30 strictly correlated electrons in a dome-shaped dot

In the continuous plane, 30 electrons have a density ρ ∝ (1 − r²/4)² for r < 2. Pairs at distance d repel with w = 1/d. V is the least mean repulsion of any plan, a joint distribution of the 30 positions with density ρ.

Bounds on V are rounded outwards (lower ones down, upper ones up), and percentages come from the printed numbers unless stated otherwise.

A first bound uses only ∫r²ρ = 30·1 = 30. As Σ_{i<j} d² = 30Σ|r_i|² − |Σr_i|², the mean d² of the 435 pairs is at most (2/29)·30 ≈ 2.07, and since w is falling and convex in d², V is at least 435 times w at that d²: V ≥ 302.

Upper bounds. The mean number N(r) within r is 1, 2, … at r = 0.212, 0.302, 0.372, 0.432, 0.486, 0.535, 0.582, 0.627, 0.670, 0.711, 0.752, 0.791, 0.831, 0.870, 0.908, 0.947, 0.986, 1.03, 1.07, 1.11, 1.15, 1.19, 1.24, 1.29, 1.34, 1.40, 1.46, 1.54, 1.65. Cut ρ into 3000 thin annuli of equal weight, deal them into 100 equally likely configurations, optimize each one's angles and rotate it at random. Placing electrons at N(r) = t, 1 + t, 2 + t, … for 0 < t < 1 gives V ≤ 425.88, the zigzag t, 2 − t, 2 + t, 4 − t, 4 + t, … gives 425.48, and annealing the deal gives 424.97 (29 s).

Lower bounds. Suppose w ≥ g = u(r) + u(r′) + Σ_{l≤L} K_l(r, r′) cos lθ at all radii and mutual angles θ, where each kernel K_l is positive semidefinite. Summed over all pairs and self-pairs, its term is a sum of squared multipole moments, which average at least those of ρ (zero for l > 0). So V ≥ 29∫ρu + ½∬ρρK₀ − ½Σ∫ρK_l(r, r). A semidefinite program finds g in 22 radial splines, and interval arithmetic checks it everywhere, lowering it slightly where needed. Gaps to the best plan are relative to its repulsion:
L | unknowns | V ≥ | gap | time | g at r = r′ = 0.91
0 | 253 | 268.57 | 37% | 5 s | 0.549
1 | 506 | 351.20 | 17% | 8 s | 0.777 + 0.371 cos θ
2 | 759 | 386.60 | 9.0% | 10 s | 0.914 + 0.567 cos θ + 0.203 cos 2θ
3 | 1012 | 404.28 | 4.9% | 10 s | 1.007 + 0.702 cos θ + 0.314 cos 2θ + 0.120 cos 3θ
4 | 1265 | 413.70 | 2.7% | 10 s | 1.078 + 0.818 cos θ + 0.409 cos 2θ + 0.199 cos 3θ + 0.079 cos 4θ
6 | 1771 | 421.77 | 0.75% | 14 s | 1.173 + 0.975 cos θ + 0.547 cos 2θ + 0.316 cos 3θ + 0.175 cos 4θ + 0.088 cos 5θ + 0.033 cos 6θ
8 | 2277 | 424.10 | 0.20% | 19 s | 1.225 + 1.064 cos θ + 0.623 cos 2θ + 0.382 cos 3θ + 0.232 cos 4θ + 0.135 cos 5θ + 0.072 cos 6θ + 0.033 cos 7θ + 0.012 cos 8θ
12 | 3289 | 424.63 | 0.080% | 40 s | 1.253 + 1.115 cos θ + 0.670 cos 2θ + 0.424 cos 3θ + 0.268 cos 4θ + 0.166 cos 5θ + 0.098 cos 6θ + 0.054 cos 7θ + 0.027 cos 8θ + 0.012 cos 9θ + 0.004 cos 10θ + 0.001 cos 11θ
Terms of g under 0.0005 in size are left out.

So 424.63 ≤ V ≤ 424.97. What follows is uncertified. In the best plan, multipole fluctuations account for 2% of the unrounded gap (l = 1), 4% (l = 2), 2% (l = 3), 2% (l = 4), 3% (l = 5), 2% (l = 6) and 3% (l = 7). The rest is any other l, w − g on the plan's pairs, and discretization.

The bound's derivative approximates the Kantorovich potential v = δV/δρ; a trap −v would balance the repulsion. The last three columns are averages over the best plan, for an electron at r and for the count within r:
r | N(r) | ρ | v − v(1.8) | r² × outward force | distance to nearest neighbour | count's variance
0.094 | 0.20 | 7.1 | 22.9 | 0.02 | 0.37 | 0.2
0.16 | 0.57 | 7.1 | 22.7 | 0.11 | 0.40 | 0.2
0.42 | 3.80 | 6.5 | 20.8 | 1.81 | 0.39 | 0.2
0.58 | 6.95 | 6.0 | 18.9 | 4.55 | 0.40 | 0.3
0.72 | 10.22 | 5.4 | 16.8 | 8.18 | 0.42 | 0.9
0.85 | 13.50 | 4.8 | 14.7 | 12.47 | 0.43 | 0.7
0.97 | 16.58 | 4.2 | 12.6 | 16.96 | 0.47 | 1.2
1.1 | 19.82 | 3.5 | 10.2 | 22.01 | 0.48 | 1.3
1.2 | 22.14 | 2.9 | 8.42 | 25.66 | 0.52 | 0.7
1.4 | 26.02 | 1.9 | 5.07 | 30.15 | 0.59 | 0.4
1.7 | 29.36 | 0.55 | 1.08 | 32.41 | 0.74 | 0.3
1.8 | 29.79 | 0.26 | 0 | 32.79 | 0.78 | 0.2

How closely the rounded series for g follow w at r = r′ = 0.91 (rounded and not yet lowered, they can slightly exceed it):
θ | w | L = 1 | L = 2 | L = 4 | L = 12
15° | 4.210 | 1.135 | 1.637 | 2.403 | 3.347
30° | 2.123 | 1.098 | 1.507 | 1.951 | 2.120
45° | 1.436 | 1.039 | 1.315 | 1.437 | 1.429
60° | 1.099 | 0.963 | 1.096 | 1.044 | 1.099
75° | 0.903 | 0.873 | 0.885 | 0.834 | 0.902
90° | 0.777 | 0.777 | 0.711 | 0.748 | 0.776
105° | 0.693 | 0.681 | 0.591 | 0.692 | 0.692
120° | 0.634 | 0.592 | 0.529 | 0.624 | 0.635
150° | 0.569 | 0.456 | 0.524 | 0.535 | 0.569
180° | 0.549 | 0.406 | 0.550 | 0.549 | 0.548

Each program's dual is a relaxed pair distribution. In any plan 30 + 2⟨Σ_{i<j} cos lθ⟩ is a mean square, but these distributions need to keep it nonnegative only for l ≤ L:
l | L = 1 | L = 2 | L = 4 | L = 12 | plan
1 | 0.1 | 0.1 | 0.2 | 0.1 | 0.1
2 | −831 | 0.6 | 0.4 | 1.2 | 1.2
3 | 116 | −814 | 2.8 | 1.7 | 0.8
4 | 873 | 134 | 3.0 | 0.9 | 2.0
5 | −109 | 91 | −730 | 7 | 5
6 | −782 | 826 | 161 | 12 | 9